Do the charges −1, −1.1 and 3/2 bind at masses 1, 0.8 and 1/4?

In the 3D continuum (ħ = 1), three particles with masses 1, 0.8 and 1/4 and charges −1, −1.1 and 3/2 have
H = p₁²/2 + 5p₂²/8 + 2p₃² + 1.1/r₁₂ − 3/(2r₁₃) − 1.65/r₂₃.
E is the bottom of the spectrum at zero total momentum.

Final and intermediate bounds are rounded outwards (lower ones down, upper ones up), with their coefficients rounded in the safe direction. Percentages come from the printed numbers.

1. The threshold. The atom 13 has reduced mass 0.2 and energy −0.225 and the atom 23 has reduced mass 4/21 and energy −363/1400, so binding means E < −363/1400 ≈ −0.25929. Far away, particle 1 feels −0.4/r, which guarantees some binding but not how much.

2. One exponential. Any state's mean energy bounds E from above. Put r₁₂ = x + y, r₁₃ = x + z, r₂₃ = y + z, with volume r₁₂r₁₃r₂₃ dx dy dz. For the weight exp(−αx − βy − γz), let Π = αβγ. In units of 1/Π³, the overlap (the integral of 1) is 2(α + β + γ)(αβ + αγ + βγ) − 4Π, and the integral of 1/r₁₂ is 2α²β² + (α + β + γ)Π. By parts, ψ = e^(−F) has ⟨p²⟩ = ⟨∇²F⟩/2. Between two exponentials with exponents a, b and a′, b′ at a particle, its p² gives (a + b)(a′ + b′) − (ab′ + a′b)(1 − cos θ), with θ the angle there, and the integral of 1 − cos θ₁ is 4α²(β + γ). Take ψ = exp(−r₁₂/2 − 5r₁₃/2 − 3r₂₃).
ψ² has (α, β, γ) = (6, 7, 11), Π = 462 and overlap 2·24·185 − 4·462 = 7032. 1/r₁₂ gives 2·42² + 11088 = 14616, 1/r₁₃ gives 2·66² + 11088 = 19800 and 1/r₂₃ gives 2·77² + 11088 = 22946.
Then p₁² gives (1/2)·14616 + (5/2)·19800 = 56808, p₂² gives (1/2)·14616 + 3·22946 = 76146 and p₃² gives (5/2)·19800 + 3·22946 = 118338. The kinetic energy is (1/2)·56808 + (5/8)·76146 + 2·118338 = 1250685/4 and the net attraction is −1.1·14616 + (3/2)·19800 + 1.65·22946 = 51483.3.
Multiplying the exponents by λ gives ⟨H⟩ ≤ 44.4641λ² − 7.32128λ. At λ ≈ 0.08233, E ≤ −7.32128²/(4·44.4641) ≤ −0.30137. That is 16.2% below −363/1400.

3. Two exponentials. Take ψ = φ + 2χ/3, with φ = exp(−r₁₂ − 2r₁₃ − 6r₂₃) and χ = exp(−r₁₂ − 6r₁₃ − 2r₂₃).
φ² has (α, β, γ) = (6, 14, 16), Π = 1344 and overlap 2·36·404 − 4·1344 = 23712. 1/r₁₂ gives 2·84² + 48384 = 62496, 1/r₁₃ gives 2·96² + 48384 = 66816 and 1/r₂₃ gives 2·224² + 48384 = 148736.
Then p₁² gives 62496 + 2·66816 = 196128, p₂² gives 62496 + 6·148736 = 954912 and p₃² gives 2·66816 + 6·148736 = 1026048. The kinetic energy is (1/2)·196128 + (5/8)·954912 + 2·1026048 = 2746980 and the net attraction is −1.1·62496 + (3/2)·66816 + 1.65·148736 = 276892.8.
φχ has (α, β, γ) = (10, 10, 16), Π = 1600 and overlap 2·36·420 − 4·1600 = 23840. 1/r₁₂ gives 2·100² + 57600 = 77600, 1/r₁₃ gives 2·160² + 57600 = 108800 and 1/r₂₃ gives 2·160² + 57600 = 108800. The three 1 − cos θ give 10400, 10400 and 20480.
Then p₁² gives 21·23840 − 8·10400 = 417440, p₂² gives 21·23840 − 8·10400 = 417440 and p₃² gives 64·23840 − 40·20480 = 706560. The kinetic energy is (1/2)·417440 + (5/8)·417440 + 2·706560 = 1882740 and the net attraction is −1.1·77600 + (3/2)·108800 + 1.65·108800 = 257360.
χ² has (α, β, γ) = (14, 6, 16), Π = 1344 and overlap 2·36·404 − 4·1344 = 23712. 1/r₁₂ gives 2·84² + 48384 = 62496, 1/r₁₃ gives 2·224² + 48384 = 148736 and 1/r₂₃ gives 2·96² + 48384 = 66816.
Then p₁² gives 62496 + 6·148736 = 954912, p₂² gives 62496 + 2·66816 = 196128 and p₃² gives 6·148736 + 2·66816 = 1026048. The kinetic energy is (1/2)·954912 + (5/8)·196128 + 2·1026048 = 2652132 and the net attraction is −1.1·62496 + (3/2)·148736 + 1.65·66816 = 264604.8.
Relative to φ², the other two have the weights (4/3)·(21/25)³ = 0.790272 and (4/9)·1³ = 4/9. The sums are about 53090.8 for the norm, 5413580 for the kinetic energy and 597879 for the attraction.
Multiplying the exponents by λ gives ⟨H⟩ ≤ 101.969λ² − 11.2614λ. At λ ≈ 0.05522, E ≤ −11.2614²/(4·101.969) ≤ −0.31092.

Result: E ≤ −0.31092. The system is bound by at least 0.31092 − 363/1400 ≥ 0.05163, or about 19.9% of the atom's binding energy. A large basis gives −0.32296 (uncertified), so the proof finds about 81% of the binding.
Step 3's state has ⟨1/r₁₂⟩ ≤ 0.158, ⟨1/r₁₃⟩ ≈ 0.228 and ⟨1/r₂₃⟩ ≈ 0.275. So it stays below −363/1400 while the coefficient of 1/r₁₂ is under 1.1 + 0.05163/0.158 ≥ 1.42.

Second case. Three particles with masses 1, 0.8 and 1/4 and charges −1, −1.2 and 3/2 have
H = p₁²/2 + 5p₂²/8 + 2p₃² + 1.2/r₁₂ − 3/(2r₁₃) − 1.8/r₂₃.

1. The threshold. The atom 13 has reduced mass 0.2 and energy −0.225 and the atom 23 has reduced mass 4/21 and energy −54/175, so binding means E < −54/175 ≈ −0.30857. Far away, particle 1 feels −0.3/r, which guarantees some binding but not how much.

2. One exponential. Take ψ = exp(−r₁₂/2 − 3r₁₃/2 − 7r₂₃/2).
ψ² has (α, β, γ) = (4, 8, 10), Π = 320 and overlap 2·22·152 − 4·320 = 5408. 1/r₁₂ gives 2·32² + 7040 = 9088, 1/r₁₃ gives 2·40² + 7040 = 10240 and 1/r₂₃ gives 2·80² + 7040 = 19840.
Then p₁² gives (1/2)·9088 + (3/2)·10240 = 19904, p₂² gives (1/2)·9088 + (7/2)·19840 = 73984 and p₃² gives (3/2)·10240 + (7/2)·19840 = 84800. The kinetic energy is (1/2)·19904 + (5/8)·73984 + 2·84800 = 225792 and the net attraction is −1.2·9088 + (3/2)·10240 + 1.8·19840 = 40166.4.
Multiplying the exponents by λ gives ⟨H⟩ ≤ 41.7515λ² − 7.42721λ. At λ ≈ 0.08895, E ≤ −7.42721²/(4·41.7515) ≤ −0.33030. That is 7.0% below −54/175.

3. Two exponentials. Take ψ = φ + 2χ/3, with φ = exp(−r₁₂ − 2r₁₃ − 8r₂₃) and χ = exp(−r₁₂ − 8r₁₃ − 3r₂₃).
φ² has (α, β, γ) = (6, 18, 20), Π = 2160 and overlap 2·44·588 − 4·2160 = 43104. 1/r₁₂ gives 2·108² + 95040 = 118368, 1/r₁₃ gives 2·120² + 95040 = 123840 and 1/r₂₃ gives 2·360² + 95040 = 354240.
Then p₁² gives 118368 + 2·123840 = 366048, p₂² gives 118368 + 8·354240 = 2952288 and p₃² gives 2·123840 + 8·354240 = 3081600. The kinetic energy is (1/2)·366048 + (5/8)·2952288 + 2·3081600 = 8191404 and the net attraction is −1.2·118368 + (3/2)·123840 + 1.8·354240 = 681350.4.
φχ has (α, β, γ) = (12, 13, 21), Π = 3276 and overlap 2·46·681 − 4·3276 = 49548. 1/r₁₂ gives 2·156² + 150696 = 199368, 1/r₁₃ gives 2·252² + 150696 = 277704 and 1/r₂₃ gives 2·273² + 150696 = 299754. The three 1 − cos θ give 19584, 22308 and 44100.
Then p₁² gives 27·49548 − 10·19584 = 1141956, p₂² gives 36·49548 − 11·22308 = 1538340 and p₃² gives 110·49548 − 70·44100 = 2363280. The kinetic energy is (1/2)·1141956 + (5/8)·1538340 + 2·2363280 = 12518001/2 and the net attraction is −1.2·199368 + (3/2)·277704 + 1.8·299754 = 716871.6.
χ² has (α, β, γ) = (18, 8, 22), Π = 3168 and overlap 2·48·716 − 4·3168 = 56064. 1/r₁₂ gives 2·144² + 152064 = 193536, 1/r₁₃ gives 2·396² + 152064 = 465696 and 1/r₂₃ gives 2·176² + 152064 = 214016.
Then p₁² gives 193536 + 8·465696 = 3919104, p₂² gives 193536 + 3·214016 = 835584 and p₃² gives 8·465696 + 3·214016 = 4367616. The kinetic energy is (1/2)·3919104 + (5/8)·835584 + 2·4367616 = 11217024 and the net attraction is −1.2·193536 + (3/2)·465696 + 1.8·214016 = 851529.6.
Relative to φ², the other two have the weights (4/3)·(60/91)³ ≈ 0.3821803 and (4/9)·(15/22)³ ≈ 0.1408715. The sums are about 69938.1 for the norm, 12163600 for the kinetic energy and 1075280 for the attraction.
Multiplying the exponents by λ gives ⟨H⟩ ≤ 173.920λ² − 15.3747λ. At λ ≈ 0.04420, E ≤ −15.3747²/(4·173.920) ≤ −0.33978.

Result: E ≤ −0.33978. The system is bound by at least 0.33978 − 54/175 ≥ 0.03120, or about 10.1% of the atom's binding energy. A large basis gives −0.35117 (uncertified), so the proof finds about 73% of the binding.
Step 3's state has ⟨1/r₁₂⟩ ≤ 0.141, ⟨1/r₁₃⟩ ≈ 0.187 and ⟨1/r₂₃⟩ ≈ 0.315. So it stays below −54/175 while the coefficient of 1/r₁₂ is under 1.2 + 0.03120/0.141 ≥ 1.42.